Sturmian bounds for LiHeH₄⁸⁺ as a piece of the triangular lattice

Nuclei 1–6, of charges 1, 1, 1, 1, 3, 2, are fixed in the xy plane at (0,1), (0,3), (1,0), (1,2), (2,1) and (2,3), with x in units of 0.4 and y in units of 0.4√3. An electron in ℝ³, at distances r₁, …, r₆ from them, has H = −½Δ − 1/r₁ − 1/r₂ − 1/r₃ − 1/r₄ − 3/r₅ − 2/r₆ in atomic units. We enclose its ground energy E.

Bounds are rounded outwards (lower ones down, upper ones up), and the ratios Mv/v up for E's lower bound and down for its upper one. Gaps and percentages of −E come from the printed bounds.

The point group is Cs, and no two sites are equivalent. The table gives the distances Rᵢⱼ, the potential of the other charges Zⱼ, and ⟨H⟩ (rounded up) in each nucleus's own 1s orbital. Distances, overlaps and matrices are shown rounded, but used unrounded.
site | to 1 | to 2 | to 3 | to 4 | to 5 | to 6 | Σ Zⱼ/Rᵢⱼ | 1s energy
1 | 0 | 1.39 | 0.8 | 0.8 | 0.8 | 1.6 | 8.22 | −6.21
2 | 1.39 | 0 | 2.12 | 0.8 | 1.6 | 0.8 | 6.82 | −5.62
3 | 0.8 | 2.12 | 0 | 1.39 | 0.8 | 2.12 | 7.14 | −5.65
4 | 0.8 | 0.8 | 1.39 | 0 | 0.8 | 0.8 | 9.47 | −6.68
5 | 0.8 | 1.6 | 0.8 | 0.8 | 0 | 1.39 | 5.82 | −10.2
6 | 1.6 | 0.8 | 2.12 | 0.8 | 1.39 | 0 | 5.76 | −7.46
Site 5 gives E ≤ −10.2, and merging all 9 units of charge gives E ≥ −40.5.

In the inner product of −½Δ + k²/2, k/rᵢ = Σₙ Pᵢₙ/n, where Pᵢₙ projects on the n² Sturmians of shell n about site i (hydrogen orbitals, all with exponent k). So H ≥ −k²/2 exactly when K = Σ ZᵢPᵢₙ/n is at most k (Birman–Schwinger). Past shell N, replacing 1/n by 1/(N+1) raises K and gives a lower bound on E, while replacing it by 0 gives an upper bound. As Σₙ Pᵢₙ = 1, either leaves a finite matrix.

For N = 1, K ≤ 4.5 + ½Σ ZᵢPᵢ₁, and that sum's nonzero eigenvalues are those of Mᵢⱼ = S(Rᵢⱼ)Zⱼ, with the overlap S(R) = (1+kR)e^(−kR). For a positive v, the top one lies between the least and greatest (Mv)ᵢ/vᵢ (Collatz–Wielandt). At k = 6.1, S(0.8) = 0.045, S(1.39) = 0.0020, S(1.6) = 0.00062 and the rest are under 0.0005. Here are M and a v:
M | 1 | 2 | 3 | 4 | 5 | 6 | v | Mv/v
1 | 1 | 0.002 | 0.045 | 0.045 | 0.134 | 0.001 | 1 | 1.227
2 | 0.002 | 1 | <0.001 | 0.045 | 0.002 | 0.089 | 1 | 1.138
3 | 0.045 | <0.001 | 1 | 0.002 | 0.134 | <0.001 | 1 | 1.181
4 | 0.045 | 0.045 | 0.002 | 1 | 0.134 | 0.089 | 1 | 1.315
5 | 0.045 | 0.001 | 0.045 | 0.045 | 3 | 0.004 | 1 | 3.139
6 | 0.001 | 0.045 | <0.001 | 0.045 | 0.006 | 2 | 1 | 2.097
So K ≤ 4.5 + 3.139/2 ≤ 6.1, and E ≥ −18.605.
For the upper bound, K ≥ Σ ZᵢPᵢ₁. At k = 3.3, S(0.8) = 0.260, S(1.39) = 0.058, S(1.6) = 0.032 and S(2.12) = 0.0074. Here are M and a v:
M | 1 | 2 | 3 | 4 | 5 | 6 | v | Mv/v
1 | 1 | 0.058 | 0.260 | 0.260 | 0.779 | 0.064 | 3 | 4.005
2 | 0.058 | 1 | 0.007 | 0.260 | 0.096 | 0.520 | 1 | 4.136
3 | 0.260 | 0.007 | 1 | 0.058 | 0.779 | 0.015 | 3 | 3.686
4 | 0.260 | 0.260 | 0.058 | 1 | 0.779 | 0.520 | 4 | 3.316
5 | 0.260 | 0.032 | 0.260 | 0.260 | 3 | 0.115 | 9 | 3.317
6 | 0.032 | 0.260 | 0.007 | 0.260 | 0.173 | 2 | 2 | 3.485
So K reaches 3.316 ≥ 3.3, and E ≤ −5.445.

More shells, with k tuned, give these bounds in interval arithmetic. Only functions invariant under Cs are needed, as the ground state is positive.
N | functions | tail 9/(N+1) | lower | upper | gap/(−E) | time
1 | 6 | 9/2 | −18.1 | −5.6 | 119% | 20 ms
2 | 24 | 3 | −13.0 | −7.5 | 53% | 10 ms
3 | 60 | 9/4 | −11.4 | −8.9 | 24% | 20 ms
4 | 120 | 9/5 | −10.9 | −9.7 | 11% | 30 ms
6 | 336 | 9/7 | −10.63 | −10.30 | 3.2% | 90 ms
8 | 720 | 1 | −10.57 | −10.42 | 1.4% | 0.4 s
11 | 1716 | 3/4 | −10.535 | −10.473 | 0.59% | 4.8 s
From N = 6 to 11 the gap falls like N^−2.8. The upper bound passes site 5's −10.2 by N = 6. An uncertified Ritz calculation in 312 Gaussians gives −10.511.

A cut only misprices the weight beyond it. Here, uncertified, are the N = 11 trial state's weights ⟨Pᵢₙ⟩ in percent, the Gaussians' ⟨1/rᵢ⟩ = −∂E/∂Zᵢ, and the same derivative of the N = 2 lower bound.
site | n=1 | 2 | 3 | 4 | 5 | 6 | 7 | n>7 | ⟨1/rᵢ⟩ | at N=2
1 | 10.2 | 33.4 | 36.3 | 9.9 | 3.5 | 1.8 | 1.3 | 3.6 | 1.38 | 1.75
2 | 0.6 | 3.9 | 12.9 | 23.9 | 24.6 | 13.0 | 6.1 | 15.0 | 0.711 | 1.56
3 | 5.3 | 24.5 | 38.9 | 19.0 | 4.9 | 2.1 | 1.4 | 3.9 | 1.20 | 1.72
4 | 14.4 | 32.5 | 32.4 | 10.6 | 3.7 | 1.8 | 1.1 | 3.5 | 1.47 | 1.73
5 | 75.7 | 19.3 | 3.8 | 0.8 | 0.2 | 0.1 | <0.1 | 0.1 | 2.86 | 4.61
6 | 1.7 | 6.0 | 17.5 | 28.5 | 22.0 | 8.6 | 4.9 | 10.8 | 0.808 | 1.56
So ⟨−½Δ⟩ ≈ −10.51 + 1.38 + 0.711 + 1.20 + 1.47 + 3×2.86 + 2×0.808 ≈ 4.4. Cutting only some sites from 8 shells to 2 drops the lower bound from −10.57 to −11.41 for {6} (8.0% of −E), −11.02 for {2} (4.3%), −10.72 for {3} (1.4%), −10.69 for {1} (1.1%), −10.69 for {4} (1.1%) and −10.59 for {5} (0.19%).